The spinless Salpeter equation for a particle of mass 1 in a power plus a logarithm

In the continuum in three dimensions (ħ = c = 1), H = √(p² + 1) + V(r), with V = √r + 4 ln r. Bound the lowest level E for ℓ = 0, 1 and 2. Gaps are relative to the kinetic energy, without the rest mass.

Bounds are rounded outwards (lower ones down, upper ones up). Gaps and other percentages come from the printed numbers.

Two local substitutes for the root give lower bounds. One is Herbst's inequality, which in the sector ℓ is |p| ≥ C/r with C = 2Γ(ℓ/2 + 1)²/Γ(ℓ/2 + ½)². It's applied after √(p² + 1) ≥ s|p| + √(1 − s²) for any s in [0, 1]. The other uses that the square root is operator monotone: for any φ(r), 1 + p² ≥ M = 1 + φ′ + (2ℓ + 2)φ/r − φ², so H ≥ V + √M if M ≥ 0. From above, the root lies below each tangent (1 + p² + μ²)/(2μ), which gives a Schrödinger operator, and Ritz's method can take it exactly in momentum space. All bounds are proved in interval arithmetic. Brackets show the gap to the best bound on the other side.

For ℓ = 0, where the kinetic energy is about 3.55 (uncertified):
- With C = 2/π and s = 0.98, V + 0.98C/r ≥ −3.043, with its minimum at r ≈ 0.15, and the mass adds about 0.199, so E ≥ −2.85 (63%).
- φ = 4.3e^(−r) gives M = 1 + 8.6e^(−r)/r − 4.3e^(−r) − 18.49e^(−2r) and E ≥ −1.50 (25%), tightest at r ≈ 0.18.
- φ = 4.38e^(−r) − 2.3e^(−10r) gives M = 1 + 8.76e^(−r)/r − 4.38e^(−r) − 19.1844e^(−2r) − 4.6e^(−10r)/r + 23e^(−10r) + 20.148e^(−11r) − 5.29e^(−20r) and E ≥ −1.28 (19%), tightest at r ≈ 0.12.
- The best φ solves a Klein–Gordon problem: a validated node count shows 1 + p² ≥ max(−1.03 − V, 0)², so E ≥ −1.03 (12%).
- The nonrelativistic tangent μ = 1 adds 1 to the level of p²/2 + V, at most 0.817, so E ≤ 1.82 (80%).
- The tangent μ = 4.5 adds about 2.361 to the level of p²/9 + V, at most −2.439, so E ≤ −0.07 (27%).
- The radial function e^(−5.2r) has ⟨V⟩ ≈ −5.161 and ⟨p²⟩ = 27.04, so Jensen's inequality would put its kinetic term below 5.296. Its momentum density, ∝ p²/(p² + 27.04)⁴, gives about 4.566, so E ≤ −0.59 (12%).
- Polynomials of 4, 6 and 8 terms times e^(−5r) give E ≤ −0.5987, −0.5991 and −0.5992 (1.1 s).
So −1.03 ≤ E ≤ −0.5992, a gap of 12%. The last Ritz step gained under 0.1% of that.

For ℓ = 1, where the kinetic energy is about 3.61 (uncertified):
- With C = π/2 and s = 0.98, V + 0.98C/r ≥ 0.789, with its minimum at r ≈ 0.36, and the mass adds about 0.199, so E ≥ 0.98 (33%).
- φ = 5e^(−0.5r) gives M = 1 + 20e^(−0.5r)/r − 2.5e^(−0.5r) − 25e^(−r) and E ≥ 1.77 (11%), tightest at r ≈ 0.41.
- φ = 2.1e^(−0.5r) + 12.3r e^(−2r) gives M = 1 + 8.4e^(−0.5r)/r − 1.05e^(−0.5r) − 4.41e^(−r) + 61.5e^(−2r) − 24.6r e^(−2r) − 51.66r e^(−2.5r) − 151.29r²e^(−4r) and E ≥ 1.95 (5.8%), tightest at r ≈ 0.15 and 0.55.
- The best φ gives E ≥ 2.03 (3.6%).
- The nonrelativistic tangent μ = 1 adds 1 to the level of p²/2 + V, at most 3.462, so E ≤ 4.47 (68%).
- The tangent μ = 4.6 adds about 2.409 to the level of p²/9.2 + V, at most 0.079, so E ≤ 2.49 (13%).
- The radial function r e^(−4.9r) has ⟨V⟩ ≈ −2.408 and ⟨p²⟩ = 24.01, so Jensen's inequality would put its kinetic term below 5.001. Its momentum density, ∝ p⁴/(p² + 24.01)⁶, gives about 4.570, so E ≤ 2.17 (3.9%).
- Polynomials of 4, 6 and 8 terms times r e^(−5r) give E ≤ 2.1603, 2.1601 and 2.1601 (1.1 s).
So 2.03 ≤ E ≤ 2.1601, a gap of 3.6%. The last Ritz step gained under 0.1% of that.

For ℓ = 2, where the kinetic energy is about 3.66 (uncertified):
- With C = 8/π and s = 0.98, V + 0.98C/r ≥ 2.884, with its minimum at r ≈ 0.57, and the mass adds about 0.199, so E ≥ 3.08 (22%).
- φ = 11/(2 + r) gives M = 1 + 66/(r(2 + r)) − 132/(2 + r)² and E ≥ 3.60 (7.6%), tightest at r ≈ 0.61.
- φ = 7/(2 + r) + 4.3r e^(−r) gives M = 1 + 42/(r(2 + r)) − 56/(2 + r)² + 30.1e^(−r) − 4.3r e^(−r) − 60.2r e^(−r)/(2 + r) − 18.49r²e^(−2r) and E ≥ 3.73 (4.0%), tightest at r ≈ 0.50.
- The best φ gives E ≥ 3.821 (1.5%).
- The nonrelativistic tangent μ = 1 adds 1 to the level of p²/2 + V, at most 5.1551, so E ≤ 6.156 (64%).
- The tangent μ = 4.7 adds about 2.4564 to the level of p²/9.4 + V, at most 1.6604, so E ≤ 4.117 (8.1%).
- The radial function r² e^(−4.9r) has ⟨V⟩ ≈ −0.8082 and ⟨p²⟩ = 24.01, so Jensen's inequality would put its kinetic term below 5.0010. Its momentum density, ∝ p⁶/(p² + 24.01)⁸, gives about 4.6870, so E ≤ 3.879 (1.6%).
- Polynomials of 4, 6 and 8 terms times r² e^(−5r) give E ≤ 3.87758, 3.87751 and 3.87751 (1.1 s).
So 3.821 ≤ E ≤ 3.87751, a gap of 1.5%. The last Ritz step gained under 0.1% of that.

The step from ℓ = 0 to ℓ = 1 is therefore between 2.62 and 3.20.